100 spins with all-to-all anisotropic exchange: bounds from sums of squares

100 spins ½ in a fully symmetric state have antiferromagnetic couplings along x and ferromagnetic ones along y, in a field (0, 0, 250). On the 101 states of S = 50, with [S_x, S_y] = iS_z,
H = 2 S_x² − 2 S_y² − 250 S_z.
Bound the lowest eigenvalue E.

Bounds are rounded outwards (lower ones down, upper ones up). Gaps and percentages come from the printed numbers, unless stated otherwise.

A coherent state along the unit vector n has ⟨S_x²⟩ = 2475 n_x² + 25, so ⟨H⟩ = 4950 n_x² − 4950 n_y² − 12500 n_z. At n = (0, 0, 1), E ≤ −12500.0. At the unrounded minimum the curvatures of ⟨H⟩/S are 52.00 and 448.0, so harmonic fluctuations would lower its −12500.00 by (√448.0 − √52.00)²/4, to −12548.68 (uncertified). With m the projection on the unrounded best n, the states m = 49 and 48 lie 250 and 500 above m = 50, and |⟨50|H|48⟩| ≈ 141. Mixing m ≥ 48 gives E ≤ −12536.87, m ≥ 46 gives E ≤ −12545.38, m ≥ 42 gives E ≤ −12548.04 and m ≥ 34 gives E ≤ −12548.18.

Berezin–Lieb. H is an integral over coherent-state projectors, which resolve the identity, of a function found by S_x → 51 n_x and S_x² → 51·51.5 n_x² − 25.5. So E is at least that function's minimum on the sphere. The function is 5253 n_x² − 5253 n_y² − 12750 n_z. Adding 6382.395 (n² − 1) and completing squares, E ≥ −6382.395 − 6375²/6382.395 ≥ −12750.1.

Real squares. Adding 2.48 times the Casimir S_x² + S_y² + S_z² = 2550 gives H + 6324 = 4.48 S_x² + 0.48 S_y² + 2.48 S_z² − 250 S_z. Completing each square, E ≥ −6324 − 125²/2.48 ≥ −12624.5. Equality would need the sharp values S_x = 0, S_y = 0 and S_z ≈ 50.4, against ΔS_x ΔS_y ≥ |⟨S_z⟩|/2 ≈ 25.2.

Complex squares are positive too, and bring in the commutators:
A = 4.5 S_x + 1.5 iS_y, A†A = 20.25 S_x² + 2.25 S_y² − 6.75 S_z,
B = 2.5 S_z − 124.25, B†B = 6.25 S_z² − 621.25 S_z + 15438.0625.
With 2.5 times the Casimir,
H + 6375 = 4.5 S_x² + 0.5 S_y² + 2.5 S_z² − 250 S_z = A†A/4.5 + B†B/2.5 − 124.25²/2.5.
So E ≥ −6375 − 124.25²/2.5 ≥ −12550.23.

Diagonalization gives E ≤ −12548.1857, which is about 48.2 below the best coherent state's −12500.00. Gaps are shares of that 48.2. The ground state's unrounded moments give ⟨A†A/4.5⟩ ≈ 0.18 and ⟨B†B/2.5⟩ ≈ 1.9. The harmonic estimate is too low by 1.0%. The best sums of squares of polynomials of degree d in the spin give these bounds, beside the (uncertified) moments of their dual solutions. Each row has its own certificate, which isn't printed, so d = 1 can beat the rounded squares above.
d | operators | E ≥ | gap | ⟨S_x²⟩ | ⟨S_y²⟩ | ⟨S_z²⟩ | ⟨S_z⟩ | time
1 | 4 | −12550.2230 | 4.2% | 8.29 | 74.42 | 2467.30 | 49.67 | 30 ms
2 | 9 | −12548.1861 | 0.00083% | 8.84 | 69.95 | 2471.22 | 49.70 | 60 ms
exact | – | −12548.1858 | – | 8.84 | 69.94 | 2471.22 | 49.70 | –

For other spins, with the linear terms multiplied by S/50, the energy, that scale and each method's gap are below. The row S = 50 uses the figures above, and the others unrounded ones.
S | E ≤ | scale | Berezin–Lieb | real squares | d = 1 | d = 2
25/2 | −792.2 | 11.0 | 468% | 178% | 16% | ≤0.01%
25 | −3148.3 | 23.3 | 436% | 165% | 8.2% | ≤0.01%
50 | −12548.1 | 48.2 | 419% | 158% | 4.2% | 0.00083%
100 | −50098.1 | 98.1 | 410% | 155% | 2.2% | ≤0.01%